Three biased qubits, and one mode with anisotropic coupling

With Pauli matrices X, Y, Z and an untruncated oscillator a, in units of a's quantum,
H = 0.5(X₁ + X₂ + X₃) + Z₁ + Z₂ + Z₃ + a†a + [(0.5(X₁ + X₃) − 0.25i(Y₁ + Y₃) − X₂ + 0.5iY₂)a† + h.c.].
Bound the ground energy E from below, by sums of squares and by constraints on the ground state's moments.

Bounds are rounded outwards (lower ones down, upper ones up). Gaps and percentages come from the printed numbers.

H is real and commutes with the relabelling (3 → 1, 1 → 3). A Ritz state with up to 20 quanta gives E ≤ −5.04824528, which is S ≈ 1.69 below the uncoupled level at −3.354. Dropping the square A†A with A = 0.5(X₁ + X₃) − 0.25i(Y₁ + Y₃) − X₂ + 0.5iY₂ + a leaves −1.875 + 0.5(X₁ + X₂ + X₃) + 0.75(Z₁ + Z₃) + X₁X₂ + X₂X₃ + 0.25(Y₁Y₂ + Y₂Y₃) − 0.5X₁X₃ − 0.125Y₁Y₃, so E ≥ −5.2262, a gap of 0.11 S.

Any other squares A†A may be dropped too, if what remains acts on the qubits alone. Letting A combine a, a† and qubit operators of the same symmetry gives −5.0602, closing 93% of that gap. Further terms in A, the best pair first, with the runners-up in brackets:
Z₂a and Z₂a†: −5.0540, 97% closed (in their place, the pair with X₁Z₂X₃a would reach about −5.0557 and that with Z₁Z₂Z₃a −5.0571).
X₂a and X₂a†: −5.048263, 99.99% closed (in their place, the pair with iY₂a would reach about −5.048263 and that with X₁X₂X₃a −5.052366).

Allowing every A that is linear in the oscillator is the same as minimizing ⟨H⟩ over moments of degree 2 with all ⟨A†A⟩ ≥ 0, and gives −5.04824538. An eigenstate also has ⟨[H, O]⟩ = 0.
A ground state has ⟨O†[H, O]⟩ ≥ 0 as well, since O cannot lower its energy. One case limits the fourth moment:
O = a²: ⟨X₁a†²a + X₃a†²a − 0.5i(Y₁a†²a + Y₃a†²a) − 2X₂a†²a + iY₂a†²a + 2a†²a²⟩ ≤ 0.

In the table O runs over the products whose commutator fits the degree, and ⟨Oᵢ†[H, Oⱼ]⟩ is a positive matrix. A row keeps the bound from a subset of its constraints if that came out higher.
constraints | moments | lower bound | gap/S | time
degree 2: squares | 127 | −5.04824538 | 5.9e-8 | 40 ms
and [H, O] | 127 | −5.04824530 | 1.2e-8 | 50 ms
and O†[H, O] | 127 | −5.04824530* | 1.2e-8 | 0.3 s
degree 4: squares alone | 311 | −5.04824538 | 5.9e-8 | 0.2 s
and O†[H, O] for O = a² | 311 | −5.04824533 | 3.0e-8 | 0.4 s
and [H, O] | 311 | −5.04824530* | 1.2e-8 | 0.4 s
and O†[H, O] | 311 | −5.04824530* | 1.2e-8 | 10 s
*Proved, but the solver was too inaccurate to tell whether these constraints give more.
Squares of degree 4 alone gain nothing, as their quartic terms cannot cancel. The solver's residuals are bounded with the ground state's ‖aᵏψ‖ ≤ 3ᵏ, which follows from taking those powers for O.

With ⟨H⟩ held below the Ritz bound, the sixth row encloses these moments of the equal mixture of ground states:
moment | first row's optimum (uncertified) | proved
⟨X₁⟩ | −0.923 | [−0.9235, −0.9234]
⟨Z₁⟩ | −0.383 | [−0.3827, −0.3826]
⟨X₂⟩ | 0.959 | [0.9585, 0.9586]
⟨Z₂⟩ | −0.272 | [−0.2718, −0.2717]
⟨X₁a⟩ | −1.733 | [−1.7332, −1.7331]
⟨iY₁a⟩ | −0.014 | [−0.0145, −0.0144]
⟨X₂a⟩ | 1.796 | [1.7961, 1.7962]
⟨iY₂a⟩ | 0.041 | [0.0405, 0.0406]
⟨a²⟩ | 3.502 | [3.5017, 3.5018]